A ladder of bounds on the lowest ¹A′, ³A′ and ³A″ levels of LiHeH⁴⁺ (triangle with sides R and 3R/2 at 60°, R = 1.25 bohr)

Two electrons move in the continuum around fixed nuclei: Li is a distance R from H and He is 3R/2 from it, at an angle of 60°, where R = 1.25. In atomic units Ĥ = h₁ + h₂ + 1/r₁₂, with h = −∇²/2 − 3/r_Li − 1/r_H − 2/r_He. Energies omit the nuclear repulsion, 3/1.25 + 6/1.6536 + 2/1.875 ≈ 7.095. The point group is Cs, with Li at (−0.54, 0.31, 0), H at (−0.54, −0.94, 0) and He at (1.08, 0, 0). In each of the sectors ¹A′ (totally symmetric), ³A′ and ³A″ (transforming like z), the levels are E₀ ≤ E₁ ≤ …, with each multiplet counted once. Enclose E₀.

Bounds are rounded outwards (lower ones and ρ down, upper ones up). Percentage gaps come from the printed numbers.

The simplest bound unites the centres. With the hydrogen-like g_A = −∇²/2 − 6/r_A, h = (1/2)g_Li + (1/6)g_H + (1/3)g_He, so dropping the repulsion and filling each g's shells gives at least −36 for singlets (1s²) and −22.5 for triplets (1s 2s). The states of h below −1.42 are counted by the eigenvalues above 1 of its Birman–Schwinger kernel. Expanding that in 1518 Sturmians, with a bound on the rest, shows that eigenvalue number 14 is at most 0.964, so there are only 13: 9×a′ + 4×a″. Gaussian orbitals |i⟩ approximate those, and 5×a′ + 2×a″ more allow for correlation. Bounds on their residuals prove h ≥ Σ eᵢ|i⟩⟨i| − 1.42(1 − P), where P projects on all 20. These are the main ones used below, with their radius about the centre of charge, their mean inverse distance from each kind of centre (which shows where they sit) and their e:

orbital | √⟨r²⟩ | ⟨1/r_Li⟩ | ⟨1/r_H⟩ | ⟨1/r_He⟩ | e
1a′ | 0.814 | 2.95 | 0.83 | 0.63 | −6.549
2a′ | 1.21 | 0.79 | 0.59 | 1.98 | −4.340
3a′ | 1.34 | 0.92 | 1.41 | 0.63 | −3.322
1a″ | 1.46 | 0.87 | 0.66 | 0.62 | −2.838
4a′ | 1.9 | 0.87 | 0.61 | 0.53 | −2.460
5a′ | 1.6 | 0.88 | 0.55 | 0.85 | −2.384
2a″ | 2.0 | 0.59 | 0.49 | 0.64 | −1.904
3a″ | 2.2 | 0.53 | 0.56 | 0.46 | −1.722
4a″ | 3.0 | 0.46 | 0.39 | 0.38 | −1.472

¹A′ has 14·15/2 (a′⊗a′) + 6·7/2 (a″⊗a″) = 126 configurations. ³A′ has 14·13/2 (a′⊗a′) + 6·5/2 (a″⊗a″) = 106 configurations. ³A″ has 14·6 (a′⊗a″) = 84 configurations. Without repulsion a configuration has its bare energy, the sum of its e. A state with an electron outside P is only known to lie above −6.549 − 1.42 = −7.969, a ceiling on every bound from these orbitals. Bazley's projection restores part of the repulsion: by Cauchy–Schwarz, 1/r₁₂ is at least the operator that is (Q r₁₂ Q)⁻¹ on a set Q of configurations and 0 elsewhere, so that replacement lowers every level.

Alone in Q, a configuration is lifted by 1/⟨r₁₂⟩, which is less than its true ⟨1/r₁₂⟩, while the others stay at their bare energies. The lowest few are:

sector | configuration | bare | ⟨r₁₂⟩ | bare + 1/⟨r₁₂⟩ | ⟨1/r₁₂⟩
¹A′ | (1a′)² | −6.549 − 6.549 = −13.098 | 0.7481 | −11.76 | 1.84
¹A′ | 1a′ 2a′ | −6.549 − 4.340 = −10.889 | 1.582 | −10.26 | 0.806
¹A′ | 1a′ 3a′ | −6.549 − 3.322 = −9.871 | 1.369 | −9.14 | 0.953
¹A′ | 1a′ 4a′ | −6.549 − 2.460 = −9.009 | 1.588 | −8.38 | 0.874
³A′ | 1a′ 2a′ | −6.549 − 4.340 = −10.889 | 1.679 | −10.29 | 0.664
³A′ | 1a′ 3a′ | −6.549 − 3.322 = −9.871 | 1.495 | −9.20 | 0.777
³A′ | 1a′ 4a′ | −6.549 − 2.460 = −9.009 | 1.666 | −8.41 | 0.724
³A′ | 1a′ 5a′ | −6.549 − 2.384 = −8.933 | 1.710 | −8.35 | 0.701
³A″ | 1a′ 1a″ | −6.549 − 2.838 = −9.387 | 1.538 | −8.74 | 0.769
³A″ | 1a′ 2a″ | −6.549 − 1.904 = −8.453 | 2.132 | −7.98 | 0.559
³A″ | 1a′ 3a″ | −6.549 − 1.722 = −8.271 | 2.225 | −7.82 | 0.523
³A″ | 1a′ 4a″ | −6.549 − 1.472 = −8.021 | 2.859 | −7.67 | 0.434

With Q made of all configurations of the lowest orbitals (11 s in all), each sector's first two levels are bounded as follows:

orbitals | size of Q in ¹A′ | E₀ ≥ | E₁ ≥ | size of Q in ³A′ | E₀ ≥ | E₁ ≥ | size of Q in ³A″ | E₀ ≥ | E₁ ≥
1 | 1 | −11.762 | −10.889 | 0 | −10.889 | −9.871 | 0 | −9.387 | −8.453
2 | 3 | −11.741 | −10.220 | 1 | −10.294 | −9.871 | 0 | −9.387 | −8.453
3 | 6 | −11.728 | −10.218 | 3 | −10.294 | −9.201 | 0 | −9.387 | −8.453
4 | 7 | −11.725 | −10.218 | 3 | −10.294 | −9.201 | 3 | −8.736 | −8.453
6 | 16 | −11.693 | −10.197 | 10 | −10.277 | −9.194 | 5 | −8.731 | −8.453
9 | 31 | −11.686 | −10.184 | 22 | −10.269 | −9.188 | 14 | −8.725 | −8.271
13 | 55 | −11.682 | −10.183 | 42 | −10.269 | −9.173 | 36 | −8.708 | ceiling
16 | 88 | −11.618 | −10.163 | 72 | −10.258 | −9.163 | 48 | −8.705 | ceiling
20 | 126 | −11.574 | −10.152 | 106 | −10.254 | −9.142 | 84 | −8.681 | ceiling

For a normalized ψ of K symmetrized correlated Gaussians, λ = ⟨Ĥ⟩ is an upper bound and r = (Ĥ − λ)ψ is the residual. If λ < ρ ≤ E₁, then (Ĥ − E₀)(Ĥ − ρ) ≥ 0, which gives Temple's E₀ ≥ λ − ‖r‖²/(ρ − λ). Even with half its kinetic energy, h is certified to stay above −12. So with T the electrons' kinetic energy and any s > 0, Ĥ + c ≥ (T + s)/2 for c = 24 + s/2. Dividing the product by Ĥ + c discounts the residual's short wavelengths, and gives the weighted bound E₀ ≥ λ − μ(ρ + c)/(ρ − λ) for a certified μ ≥ 2⟨r|(T + s)⁻¹|r⟩. Both norms are rounded up far enough to cover the rounding of λ.

¹A′ has ρ = −10.152, s = 5 and c = 26.5:

K | λ | ‖r‖² | μ | Temple's bound | weighted bound | seconds
4 | −11.321 | 25.3 | 0.188 | −33.0 | −13.951 | 0.2
8 | −11.397 | 14.0 | 0.0626 | −22.7 | −12.219 | 0.3
16 | −11.423 | 9.42 | 0.0165 | −18.84 | −11.636 | 0.7
32 | −11.4305 | 4.18 | 0.00294 | −14.70 | −11.4681 | 1.7
64 | −11.43156 | 1.80 | 0.000398 | −12.84 | −11.43665 | 4.5
128 | −11.431709 | 0.711 | 3.99×10⁻⁵ | −11.988 | −11.432219 | 10
256 | −11.4317229 | 0.342 | 5.07×10⁻⁶ | −11.699 | −11.4317877 | 34

In the last row ρ − λ = 1.2797229, so the weighted bound subtracts 5.07×10⁻⁶·16.348/1.2797229 ≤ 0.0000648.

³A′ has ρ = −9.142, s = 5 and c = 26.5:

K | λ | ‖r‖² | μ | Temple's bound | weighted bound | seconds
4 | −10.124 | 21.3 | 0.189 | −31.9 | −13.465 | 0.09
8 | −10.200 | 13.2 | 0.0526 | −22.7 | −11.063 | 0.2
16 | −10.228 | 8.44 | 0.0159 | −18.00 | −10.483 | 0.4
32 | −10.2350 | 4.40 | 0.00436 | −14.27 | −10.3043 | 1
64 | −10.23670 | 2.01 | 0.000515 | −12.08 | −10.24487 | 2.7
128 | −10.236901 | 0.672 | 5.67×10⁻⁵ | −10.851 | −10.237800 | 8.2
256 | −10.236921 | 0.349 | 8.24×10⁻⁶ | −10.556 | −10.237052 | 30

In the last row ρ − λ = 1.094921, so the weighted bound subtracts 8.24×10⁻⁶·17.358/1.094921 ≤ 0.000131.

³A″ has ρ = −7.969, s = 5 and c = 26.5:

K | λ | ‖r‖² | μ | Temple's bound | weighted bound | seconds
4 | −8.589 | 15.9 | 0.102 | −34.3 | −11.638 | 0.1
8 | −8.639 | 9.91 | 0.0386 | −23.5 | −9.707 | 0.3
16 | −8.655 | 6.82 | 0.0120 | −18.60 | −8.980 | 0.7
32 | −8.6613 | 3.02 | 0.00246 | −13.03 | −8.7272 | 1.6
64 | −8.6623 | 1.28 | 0.000471 | −10.51 | −8.6749 | 4.3
128 | −8.66252 | 0.546 | 0.000111 | −9.450 | −8.66549 | 13
256 | −8.662555 | 0.474 | 3.07×10⁻⁵ | −9.346 | −8.663376 | 48

In the last row ρ − λ = 0.693555, so the weighted bound subtracts 3.07×10⁻⁵·18.531/0.693555 ≤ 0.000821.

Here are the lower bounds together. In brackets is each one's gap to the best upper bound, relative to the ionization energy (the ion's ground energy, from a separate trial function, less this level's upper bound: −6.546 + 11.431 = 4.885 for ¹A′, −6.546 + 10.236 = 3.690 for ³A′, −6.546 + 8.662 = 2.116 for ³A″).

method | ¹A′ | ³A′ | ³A″
united centres | −36 (503%) | −22.5 (332%) | −22.5 (654%)
bare | −13.098 (34%) | −10.889 (18%) | −9.387 (34%)
Bazley, one configuration | −11.762 (6.8%) | −10.294 (1.5%) | −8.737 (3.5%)
Bazley, 20 orbitals | −11.574 (2.9%) | −10.254 (0.46%) | −8.681 (0.87%)
Temple | −11.699 (5.5%) | −10.556 (8.6%) | −9.346 (32%)
weighted | −11.4317877 (0.0013%) | −10.237052 (0.0036%) | −8.663376 (0.039%)
E₀ ∈ | [−11.4317877, −11.4317229] | [−10.237052, −10.236921] | [−8.663376, −8.662555]

³A′ − ¹A′ is in [1.1946709, 1.1948667], and the first row whose bound on ³A′ proves that order is "bare". ³A″ − ¹A′ is in [2.7683469, 2.7692327], and the first row whose bound on ³A″ proves that order is "bare". Adding at least 7.095 for the centres puts ¹A′ above −4.337, at least 2.885 above separated ground-state Li⁺ + He²⁺ + H⁺ (at most −(3 − 5/16)² ≤ −7.222, by a screened 1s² trial function). Adding at least 7.095 for the centres puts ³A′ above −3.143, at least 3.357 above separated ground-state Li²⁺ + He⁺ + H⁺ (−9/2 − 2 = −6.5). The lowest triplet is ³A′, as the same methods give ³A″ ≥ −8.663376. The last trial functions have these means, which are not bounds (Σ runs over the electrons, and equivalent centres are averaged):

state | kinetic energy | r₁₂ | 1/r₁₂ | Σ1/r_Li | Σ1/r_H | Σ1/r_He
¹A′ | 6.991 | 0.925 | 1.479 | 5.158 | 1.678 | 1.375
³A′ | 6.874 | 1.75 | 0.632 | 3.681 | 1.403 | 2.649
³A″ | 5.582 | 1.75 | 0.673 | 3.649 | 1.448 | 1.261